A lower bound from overlapping impurity models for a C₂₂H₁₆ anion with four hexagons in the Hubbard model

The neutral parent is C₂₂H₁₆, with the SMILES C=Cc1ccc2c(ccc3ccc4cc(C=C)ccc4c32)c1. Its 22 carbons, numbered in that order, have one π orbital each, and the 25 bonds are 1–2–…–17, 18–19–20–21, 3–22, 6–21, 7–22, 10–21, 13–20 and 15–18. The Hamiltonian is H = −t Σ hᵢⱼ + U Σ nᵢ↑nᵢ↓, where hᵢⱼ = Σσ (c†ᵢσ cⱼσ + h.c.) hops along a bond. Here t = 1 and U = 2, so energies are in units of t.

We bound E₀, the lowest energy of this finite lattice model with 23 π electrons, by writing H as small impurity models plus free electrons.

Bounds are rounded outwards (lower ones down, upper ones up). Gaps and their percentages come from the printed numbers.

The Hückel levels are ±2.522, ±2.222, ±1.940, ±1.618, ±1.512, ±1.258, ±1.240, ±0.874, ±0.726, ±0.618 and ±0.492, so 23 free electrons leave an open shell, with one in the orbital at 0.492. The best determinant found gives −17.587 and a matrix-product state of bond dimension 320 gives E₀ ≤ −19.018. The difference, 1.431, serves as the correlation energy.

Let P be the spin-summed density matrix of free electrons at a temperature τ. For τ = 0.5, the best of seven tried for single atoms, the chemical potential is 0.14 and the occupations, each rounded from its full value, are 1.99, 1.98, 1.97, 1.94, 1.93, 1.88 (×2), 1.77, 1.70, 1.64, 1.56, 0.66, 0.55, 0.47, 0.37, 0.20, 0.19, 0.12, 0.10, 0.05, 0.03 and 0.02. In P, atom i is tied to just one other orbital, its bath fᵢ ∝ Σ Pᵢⱼcⱼ over j ≠ i. Since 2n↑n↓ = (n − 1)² + (n − 1), we take from H, for each atom, the two-orbital piece (nᵢ − 1)² − vΣσ(c†ᵢσfᵢσ + h.c.) + a(nᵢ − 1) + b(Σσ f†ᵢσfᵢσ − 1), with fᵢ normalized. What remains has no interaction, and the lowest energies of all the parts add up to a lower bound, although the fᵢ overlap. A piece's lowest energy is taken over all electron numbers. Below, fᵢ is row i of 100P, rounded and without its smallest entries, for the first of the equivalent atoms; v, a and b are tuned; and the slack is the piece's mean in the symmetry-averaged trial state less its bound.

atoms | fᵢ ∝ | v | a | b | energy ≥ | slack
1, 17 | 67c₂ − 10c₄ − 10c₂₂ − 3c₃ + 3c₆ | 0.33 | −0.41 | −0.21 | −0.3341 | 0.048
2, 16 | 67c₁ + 47c₃ − 6c₅ − 5c₇ | 0.55 | −0.52 | −0.46 | −0.7135 | 0.052
3, 15 | 52c₂₂ + 50c₄ + 47c₂ − 13c₆ − 6c₈ − 3c₁ + 3c₁₀ | 0.51 | −0.47 | −0.41 | −0.6366 | 0.078
4, 18 | 59c₅ + 50c₃ − 14c₇ − 10c₁ − 7c₂₁ + 4c₉ | 0.43 | −0.37 | −0.25 | −0.4972 | 0.061
5, 19 | 59c₄ + 51c₆ − 15c₂₂ − 6c₂ − 6c₂₀ − 5c₁₀ − 4c₈ | 0.48 | −0.51 | −0.37 | −0.5858 | 0.058
6, 20 | 51c₅ + 47c₂₁ + 46c₇ − 13c₃ − 13c₉ − 6c₁₉ − 4c₁₃ + 3c₁ − 3c₁₁ | 0.52 | −0.51 | −0.37 | −0.6574 | 0.070
7, 13 | 52c₂₂ + 50c₈ + 46c₆ − 14c₄ − 12c₁₀ − 5c₂ − 4c₂₀ + 3c₁₂ | 0.62 | −0.42 | −0.36 | −0.8377 | 0.057
8, 12 | 59c₉ + 50c₇ − 13c₂₁ − 8c₁₁ − 6c₃ − 4c₅ + 3c₁₃ − 3c₂₂ | 0.42 | −0.47 | −0.31 | −0.4840 | 0.074
9, 11 | 59c₈ + 50c₁₀ − 13c₆ − 8c₁₂ − 8c₂₂ + 4c₄ − 3c₂₀ | 0.44 | −0.5 | −0.33 | −0.5199 | 0.065
10 | 50c₉ + 50c₁₁ + 47c₂₁ − 12c₇ − 12c₁₃ − 5c₅ − 5c₁₉ + 3c₃ + 3c₁₅ | 0.51 | −0.5 | −0.41 | −0.6385 | 0.068
14, 22 | 52c₁₃ + 52c₁₅ − 15c₁₉ − 10c₁₇ − 8c₁₁ − 3c₁₂ − 3c₂₁ | 0.39 | −0.45 | −0.27 | −0.4318 | 0.082
21 | 47c₆ + 47c₁₀ + 47c₂₀ − 13c₈ − 13c₁₂ − 7c₄ − 7c₁₈ − 3c₁₄ − 3c₂₂ | 0.49 | −0.52 | −0.38 | −0.6036 | 0.074

The 22 pieces add up to at least −12.6381. H's one-body matrix less theirs has eigenvalues e = −0.4131, −0.1326, 0.1311, 0.3694, 0.4570, 0.5664, 0.5724, 0.5834, 0.5870, 0.6055, 0.6059, 0.6084, 0.6093, 0.7227, 0.7790, 1.0471, 1.1167, 1.3948, 1.4221, 1.7903, 1.9970 and 2.3302, and the remainder is Σ e(n − 1) over those orbitals, plus (U/2)(23 − 22) = 1. With 23 electrons Σ e(n − 1) is at least −9.277, so E₀ ≥ 1 − 9.277 − 12.6381 = −20.9151. The 22 pieces' slacks add up to 1.432, which is 75% of the 1.8971 between this and the upper bound.

With P unrounded, τ sets how far the baths reach. A piece can also be a bond with its baths (orthogonalized to it and each other), any one-body terms and tuned shares of U. Each bound is found and verified in about 0.7 s for atoms and 3.3 s for bonds, and gaps are shares of the correlation energy.

τ | neighbours' share of Σ Pᵢⱼ², i ≠ j | E₀ ≥ from 22 atoms | gap | E₀ ≥ from 25 bonds | gap
0.1 | 88% | −21.451 | 170% | −20.235 | 85%
0.2 | 89% | −21.481 | 172% | −20.173 | 81%
0.3 | 91% | −21.269 | 157% | −20.073 | 74%
0.5 | 95% | −20.980 | 137% | −19.958 | 66%
0.7 | 97% | −21.018 | 140% | −19.964 | 66%
1 | 99% | −21.248 | 156% | −20.050 | 72%
2 | 99.9% | −21.675 | 186% | −20.238 | 85%

Without baths, the bounds and gaps are −27.552 (596%) for atoms, −24.945 (414%) for bonds, −22.446 (240%) for triples and −20.958 (136%) for connected sets of four. At best, −19.958 ≤ E₀ ≤ −19.018. At other U, the best of those temperatures give:

U | best determinant | E₀ ≤ | τ | E₀ ≥ from atoms | gap | τ | E₀ ≥ from bonds | gap
0.5 | −26.552 | −26.643 | 0.2 | −26.948 | 335% | 0.2 | −26.806 | 179%
1 | −23.556 | −23.918 | 0.3 | −24.722 | 222% | 0.3 | −24.321 | 111%
4 | −8.339 | −11.313 | 1 | −15.054 | 126% | 1 | −12.923 | 54%
8 | 0.824 | −1.774 | 2 | −6.652 | 188% | 2 | −4.152 | 92%